The three lowest ¹D° levels of Li⁺, with the nucleus screened at κ = 0.004

Two electrons move in continuous space around a fixed nucleus of charge 3. In atomic units,
H = p₁²/2 + p₂²/2 − 3exp(−0.004r₁)/r₁ − 3exp(−0.004r₂)/r₂ + 1/r₁₂.
The ¹D° sector has L = 2, odd parity and symmetry in the positions of 1 and 2. It has no s orbitals, so its continuum starts at E∞, the screened 2p energy of Li²⁺. Enclose its lowest levels E₁ ≤ E₂ ≤ E₃, relative to the binding energies Bₖ = E∞ − Eₖ, taking the bound on E₄ from a homotopy.

Bounds and the final ranges are rounded outwards (lower ends down, upper ends up), but Ritz values along the path to the nearest. Gaps, shortfalls and margins come from the printed numbers, unless stated otherwise.

The start. Dropping 1/r₁₂ leaves H(0), two electrons in −3exp(−0.004r)/r. Counting nodes in interval arithmetic gives −1.1130398941 ≤ E∞ ≤ −1.1130398939. Every other orbital with l ≥ 1 lies above −0.49, and twice that exceeds E∞, so below E∞ one electron stays in 2p. Screening raises a level by between 0 and 0.012:
orbital | Coulomb | screened ≥ | Coulomb + 0.012
3d | −0.5000000 | −0.4880850 | −0.4880000
4d | −0.2812500 | −0.2694172 | −0.2692500
5d | −0.1800000 | −0.1682721 | −0.1680000
6d | −0.1250000 | −0.1134012 | −0.1130000
7d | −0.0918367 | −0.0803824 | −0.0798367
8d | −0.0703125 | −0.0590258 | −0.0583125
9d | −0.0555556 | −0.0444549 | −0.0435556
10d | −0.0450000 | −0.0341031 | −0.0330000
11d | −0.0371901 | −0.0265111 | −0.0251901
12d | −0.0312500 | −0.0208026 | −0.0192500
13d | −0.0266272 | −0.0164301 | −0.0146272
Adding E∞, the lowest ¹D° levels of H(0) are at least −1.60113 (2p3d), −1.38246 (2p4d), −1.28132 (2p5d), −1.22645 (2p6d), −1.19343 (2p7d), −1.17207 (2p8d), −1.15750 (2p9d), −1.14715 (2p10d), −1.13956 (2p11d), −1.13385 (2p12d) and −1.12947 (2p13d).

The homotopy. H(t) = H(0) + t/r₁₂ increases with t, so a lower bound on a level holds for all later t. Each step picks a t at which level j is still under the known bound ρ on level j + 1, and bounds level j by Temple's inequality, Eⱼ ≥ ⟨H⟩ − σ²/(ρ − ⟨H⟩), for a function of 183 terms with variance σ². It starts from H(0)'s level 8, and rounds each bound down:
t | known | ⟨H(t)⟩ | σ² | new
0.305 | E₈ ≥ −1.14715 | −1.147257 | 1.00e-8 | E₇ ≥ −1.14736
0.605 | E₇ ≥ −1.14736 | −1.147637 | 3.22e-8 | E₆ ≥ −1.14776
0.91 | E₆ ≥ −1.14776 | −1.147972 | 6.17e-8 | E₅ ≥ −1.14827
1 | E₅ ≥ −1.14827 | −1.159779 | 1.01e-7 | E₄ ≥ −1.15979
So the index falls from 8 to 4, and that level's Ritz value at t = 1 is −1.15978.

The lowest Ritz values along the path, in the homotopy's space of 183 terms:
t | E₁ | E₂ | E₃ | E₄ | E₅
0 | −1.60112 | −1.38246 | −1.28131 | −1.22644 | −1.19342
0.25 | −1.53271 | −1.34183 | −1.25467 | −1.20768 | −1.17953
0.5 | −1.46753 | −1.30378 | −1.22989 | −1.19030 | −1.16669
0.75 | −1.40578 | −1.26836 | −1.20700 | −1.17433 | −1.15493
1 | −1.34775 | −1.23569 | −1.18605 | −1.15978 | −1.14426

Temple and Lehmann. Take the bound on E₄ as ρ = −1.15979. No level lies between E₃ and ρ, so (H − E₃)(H + 1.15979) ≥ 0. Any ψ with ⟨H⟩ < −1.15979 and variance σ² then gives E₃ ≥ ⟨H⟩ − σ²/(−1.15979 − ⟨H⟩). Temple's bound uses the third Rayleigh–Ritz function, and Lehmann's the function that maximizes the right-hand side, among
ψ = [Aw₂P(Ω) + Aw₁P(Ω − 2)] exp(−1.5r₁ − 0.52r₂) + Aw₂P(Ω − 2) exp(−2.2r₁ − 2.2r₂) + (1 ↔ 2),
where wⱼ = xⱼ + iyⱼ, A = w₁z₂ − z₁w₂, and each P(n) is any polynomial of degree n in r₁, r₂, r₁₂ (absent for n < 0). The table gives the Ritz upper bound, that function's variance, the two lower bounds, and the gap from Lehmann to Ritz.
Ω | terms | Ritz | σ² | Temple | Lehmann | gap/B₃ | seconds
1 | 4 | −0.539 | 0.227 | – | – | – | 0.09
2 | 12 | −1.175 | 0.00288 | −1.37 | −1.239 | 0.88 | 0.3
3 | 28 | −1.1846 | 7.99e-4 | −1.217 | −1.1942 | 0.13 | 0.5
4 | 55 | −1.18596 | 7.55e-5 | −1.1889 | −1.18661 | 0.0089 | 0.9
5 | 96 | −1.186046 | 8.14e-6 | −1.18636 | −1.186116 | 9.6e-4 | 2
6 | 154 | −1.1860513 | 4.62e-7 | −1.186069 | −1.1860563 | 6.8e-5 | 5
Up to Ω = 1 the Ritz value exceeds −1.15979, so no lower bound is given. Interval arithmetic certifies −1.1860563 ≤ E₃ ≤ −1.1860513, and the upper bound gives the scale B₃ ≈ 0.07301.

A certificate of 10 terms:
ψ = (1 − 0.22r₂ + 0.073r₁₂ − 0.0093r₂² − 0.02r₂r₁₂ + 0.002r₂³ + 0.0012r₂²r₁₂) Aw₂ exp(−1.5r₁ − 0.52r₂) + (−0.08 + 0.01r₂) Aw₁ exp(−1.5r₁ − 0.52r₂) + (0.6r₁₂) Aw₂ exp(−2.2r₁ − 2.2r₂) + (1 ↔ 2)
has ⟨H⟩ ≈ −1.18427 and σ² ≈ 2.85e-4. Subtracting 2.85e-4/0.02448 gives E₃ ≥ −1.1960, which is 0.14 B₃ short of the upper bound. Refitting without each term in turn, with unrounded coefficients, multiplies the shortfall by 2.4, 1.4, 1.9, 1.0, 1.9, 2.0, 1.9, 1.5, 1.3, 1.2.

What mattered for E₃. With the space at Ω = 5 restricted in one way at a time, the unrounded bounds lie this far from the unrounded Ritz value at Ω = 6, in units of B₃:
restriction | terms | Ritz above | Lehmann below
full space | 96 | 6.7e-5 | 8.7e-4
without exp(−2.2r₁ − 2.2r₂) | 76 | 1.8e-4 | 0.0042
no r₁₂ in P | 41 | 0.0024 | 0.061
even powers of r₁₂ in P | 60 | 3.7e-4 | 0.029
P linear in r₁₂ | 68 | 7.4e-5 | 0.0019
P quadratic in r₁₂ | 84 | 6.7e-5 | 9.1e-4
only the factor Aw₂ | 76 | 1.0e-4 | 0.0021

Level 2. The lower bound on E₃, rounded down, now serves as ρ = −1.1861, with
ψ = [Aw₂P(Ω) + Aw₁P(Ω − 2)] exp(−1.5r₁ − 0.65r₂) + Aw₂P(Ω − 2) exp(−2.2r₁ − 2.2r₂) + (1 ↔ 2).
Ω | terms | Ritz | σ² | Temple | Lehmann | gap/B₂ | seconds
1 | 4 | −1.226 | 0.00309 | −1.304 | −1.297 | 0.58 | 0.09
2 | 12 | −1.2345 | 7.66e-4 | −1.251 | −1.2434 | 0.073 | 0.3
3 | 28 | −1.23564 | 5.77e-5 | −1.2369 | −1.23620 | 0.0046 | 0.5
4 | 55 | −1.235687 | 6.80e-6 | −1.23583 | −1.235759 | 5.9e-4 | 0.9
5 | 96 | −1.2356902 | 4.97e-7 | −1.235701 | −1.2356964 | 5.1e-5 | 2
6 | 154 | −1.235690376 | 4.06e-8 | −1.23569120 | −1.23569087 | 4.0e-6 | 4
So −1.23569087 ≤ E₂ ≤ −1.235690376, and the upper bound gives the scale B₂ ≈ 0.1227.

A certificate of 9 terms:
ψ = (1 − 0.31r₂ + 0.097r₁₂ + 0.045r₂² − 0.022r₂r₁₂ + 0.00062r₁r₁₂ − 0.0037r₂³ − 0.000097r₁r₂r₁₂ + 0.0005r₂r₁₂²) Aw₂ exp(−1.5r₁ − 0.65r₂) + (1 ↔ 2)
has ⟨H⟩ ≈ −1.23536 and σ² ≈ 1.64e-4. Subtracting 1.64e-4/0.04926 gives E₂ ≥ −1.2387, which is 0.025 B₂ short of the upper bound. Refitted without each term in turn, the shortfall grows by factors of 9.8, 5.8, 3.9, 3.0, 2.6, 1.0, 3.7, 1.0, 1.5.

Uncertified moments of three trial functions for E₂, where a cusp is the mean logarithmic slope of ψ/A at contact:
function | Ritz, Ω = 2 | Lehmann, Ω = 2 | Ritz, Ω = 6
⟨r₁⟩ = ⟨r₂⟩ | 5.402 | 5.261 | 5.694
⟨r₁₂⟩ | 9.370 | 9.100 | 9.939
⟨1/r₁₂⟩ | 0.1312 | 0.1359 | 0.1251
cusp in r₁ (Kato's value: −1.5) | −1.504 | −1.499 | −1.500

Level 1. The lower bound on E₂, rounded down, now serves as ρ = −1.236, with
ψ = [Aw₂P(Ω) + Aw₁P(Ω − 2)] exp(−1.5r₁ − 1.1r₂) + Aw₂P(Ω − 2) exp(−2.2r₁ − 2.2r₂) + (1 ↔ 2).
Ω | terms | Ritz | σ² | Temple | Lehmann | gap/B₁ | seconds
0 | 1 | −1.297 | 0.0232 | −1.68 | −1.68 | 1.6 | 0.04
1 | 4 | −1.339 | 0.004843 | −1.387 | −1.363 | 0.10 | 0.06
2 | 12 | −1.3468 | 0.00109 | −1.3567 | −1.3487 | 0.0081 | 0.2
3 | 28 | −1.34767 | 1.41e-4 | −1.3490 | −1.34782 | 6.4e-4 | 0.4
4 | 55 | −1.3477458 | 1.053e-5 | −1.347841 | −1.3477543 | 3.6e-5 | 0.9
5 | 96 | −1.34774954 | 6.82e-7 | −1.3477557 | −1.34775022 | 2.9e-6 | 2
At Ω = 2, by the unrounded values, Lehmann gives up about 0.0014 in ⟨H⟩ to cut σ² from 0.00109 to 3.57e-4. So −1.34775022 ≤ E₁ ≤ −1.34774954, and the upper bound gives the scale B₁ ≈ 0.2347.

A certificate of 8 terms:
ψ = (r₂ + 0.24r₁₂ + 0.021r₂³ − 0.02r₁r₂² + 0.019r₁r₂r₁₂) Aw₂ exp(−1.5r₁ − 1.1r₂) + (−0.66) Aw₁ exp(−1.5r₁ − 1.1r₂) + (2.1r₂ + 1.6r₁) Aw₂ exp(−2.2r₁ − 2.2r₂) + (1 ↔ 2)
has ⟨H⟩ ≈ −1.34645 and σ² ≈ 3.08e-4. Subtracting 3.08e-4/0.11045 gives E₁ ≥ −1.3493, which is 0.0066 B₁ short of the upper bound. Refitted without each term in turn, the shortfall grows by factors of 22, 4.9, 4.0, 2.1, 2.1, 5.4, 4.4, 2.0.

Where the slack in E₁ is. By quadrature, each range of the larger distance holds these shares of the Ritz function's probability and variance:
max(r₁, r₂) | probability at Ω = 4 | σ² at Ω = 2 | σ² at Ω = 4
below 0.7 | < 0.1% | 9.2% | 23.6%
0.7 to 2 | 2.8% | 48.1% | 31.7%
2 to 5 | 60.7% | 25.6% | 23.2%
5 to 10 | 35.7% | 15.1% | 15.2%
above 10 | 0.8% | 2.0% | 6.3%

What the starting level buys:
start at t = 0 | steps in t | E₄ ≥ | margin over E₃'s upper bound, in B₃
E₄ ≥ −1.22645 | none | −1.22645 | too low
E₅ ≥ −1.19343 | 0.45 | −1.19391 | too low
E₆ ≥ −1.17207 | 0.39, 0.775 | −1.17306 | 0.18
E₇ ≥ −1.1575 | 0.34, 0.68, 1 | −1.15985 | 0.36
E₈ ≥ −1.14715 | 0.305, 0.605, 0.91, 1 | −1.15979 | 0.36
E₉ ≥ −1.13956 | 0.275, 0.545, 0.82, 1, 1 | −1.15979 | 0.36
E₁₀ ≥ −1.13385 | 0.25, 0.495, 0.74, 0.985, 1, 1 | −1.15979 | 0.36
E₁₁ ≥ −1.12947 | 0.225, 0.45, 0.675, 0.9, 1, 1, 1 | −1.15979 | 0.36

What follows. One unit of energy is about 27.211 eV, and the approximate values come from the lower ends. The last 2 columns show how far each lower bound falls short of the best upper one, divided by that level's scale.
k | Bₖ | ≈ Bₖ in eV | H(0) | Lehmann
1 | 0.23470964 to 0.23471033 | 6.39 | 1.1 | 2.9e-6
2 | 0.122650481 to 0.122650977 | 3.34 | 1.2 | 4.0e-6
3 | 0.0730114 to 0.0730165 | 1.99 | 1.3 | 6.8e-5
The fourth ¹D° level is bound by at most 0.047.